The hyperfine ground state of a trapped electron with 66 nuclei

A spin 1/2, S₁, has H = Σ A S₁·I (model values, MHz) with 6 × ²³Na (I = 3/2, A = 60), 12 × ³⁵Cl (I = 3/2, A = 10), 12 × ³⁵Cl (I = 3/2, A = 5), 12 × ³⁹K (I = 3/2, A = 3) and 24 × ¹⁹F (I = 1/2, A = 2). Bound the lowest energy E₀.

Bounds are rounded outwards (lower ones down, upper ones up), term by term in the sums for δ. Errors come from the printed bounds.

E₀ is at least the sum of the minima of H's parts, and for spins a ≤ b a dot product lies between −a(b+1) and ab. Nucleus by nucleus, E₀ ≥ −6×60×(1/2)×(3/2 + 1) − 12×10×(1/2)×(3/2 + 1) − 12×5×(1/2)×(3/2 + 1) − 12×3×(1/2)×(3/2 + 1) − 24×2×(1/2)×(1/2 + 1) = −756.

Call the groups' total spins S₂ to S₆. A star of bonds has no sign problem, so by Perron–Frobenius the ground state has each at its largest size, K = 6×3/2 = 9 for S₂, 12×3/2 = 18 for S₃, 12×3/2 = 18 for S₄, 12×3/2 = 18 for S₅ and 24×1/2 = 12 for S₆. Lieb–Mattis gives its total spin, S = |9 + 18 + 18 + 18 + 12 − 1/2| = 149/2. The collinear state gives E₀ ≤ −(1/2)×(60×9 + 10×18 + 5×18 + 3×18 + 2×12) = −444, and group by group E₀ ≥ −60×(1/2)×(9 + 1) − 10×(1/2)×(18 + 1) − 5×(1/2)×(18 + 1) − 3×(1/2)×(18 + 1) − 2×(1/2)×(12 + 1) = −484.

Slice the couplings into nested layers, each with one coupling to a sum of spins S(…):
  50 S₁·S₂ ≥ −50×(1/2)×(9 + 1) = −250
  5 S₁·S(2,3) ≥ −5×(1/2)×(27 + 1) = −70
  2 S₁·S(2,3,4) ≥ −2×(1/2)×(45 + 1) = −46
  S₁·S(2,3,4,5) ≥ −1×(1/2)×(63 + 1) = −32
  2 S₁·S(2…6) ≥ −2×(1/2)×(75 + 1) = −76
So E₀ ≥ −474.

For spin 1/2 and A > 0 the ground state has every group up and the central spin down, mixed with single flip-flops. Its energy is −ΣAK/2 − δ, where the secular equation reads δ = Σ A²K/(2ΣAK + 2δ − A). Here 2ΣAK = 1776 and A²K = 60²×9 = 32400, 10²×18 = 1800, 5²×18 = 450, 3²×18 = 162, 2²×12 = 48. The right side falls with δ, so upper and lower bounds alternate, starting from half the largest A:
  δ ≤ 30 gives δ ≥ 32400/1776 + 1800/1826 + 450/1831 + 162/1833 + 48/1834 ≥ 18.24 + 0.98 + 0.24 + 0.08 + 0.02 = 19.56
  δ ≥ 19.56 gives δ ≤ 32400/1755.12 + 1800/1805.12 + 450/1810.12 + 162/1812.12 + 48/1813.12 ≤ 18.47 + 1 + 0.25 + 0.09 + 0.03 = 19.84
  δ ≤ 19.84 gives δ ≥ 32400/1755.68 + 1800/1805.68 + 450/1810.68 + 162/1812.68 + 48/1813.68 ≥ 18.454 + 0.996 + 0.248 + 0.089 + 0.026 = 19.813
  δ ≥ 19.813 gives δ ≤ 32400/1755.626 + 1800/1805.626 + 450/1810.626 + 162/1812.626 + 48/1813.626 ≤ 18.455 + 0.997 + 0.249 + 0.09 + 0.027 = 19.818
So E₀ ≥ −(1776/4 + 19.818) = −463.818, and E₀ ≤ −463.813.

From above, couple spins of sizes a and b to c (a ⊗ b → c), step by step. In a coupled state Sᵢ acts as gᵢS(X) (projection theorem), with g = 1 at first. Joining X to Y adds the energy G times the product S(X)·S(Y), where G = Σ A gᵢgⱼ over the bonds between them:
  Align S(3,4,5,6) to 66: g = 2/11 for spin 12 and 3/11 for spin 18.
  S₁ with S₂, 1/2 ⊗ 9 → 17/2: product (80.75 − 0.75 − 90)/2 = −5, G = 60, energy −300; g scales by (0.75 − 5)/80.75 = −1/19 and 20/19.
  S(1,2) with S(3,4,5,6), 17/2 ⊗ 66 → 149/2: product (5624.75 − 80.75 − 4422)/2 = 561, G = 10×(−1/19)×(3/11) + 5×(−1/19)×(3/11) + 3×(−1/19)×(3/11) + 2×(−1/19)×(2/11) = −58/209, energy −2958/19.
So E₀ ≤ −300 − 2958/19 = −8658/19, with S = 149/2.

Diagonalizing 6 states certifies −463.8162 ≤ E₀ ≤ −463.8161 MHz. Measured from the upper end, and relative to the 19.8161 that it gains below the collinear state, the errors are 1474% for nuclei, 102% for groups, 51% for layers, <0.01% for δ's lower bound on E₀ and 41% for the coupled state. At total Sᶻ = 149/2, ⟨Sᶻ⟩ ≈ −0.478 for S₁, 8.979 for S₂, 17.999 for S₃, 18.000 for S₄, 18.000 for S₅ and 12.000 for S₆.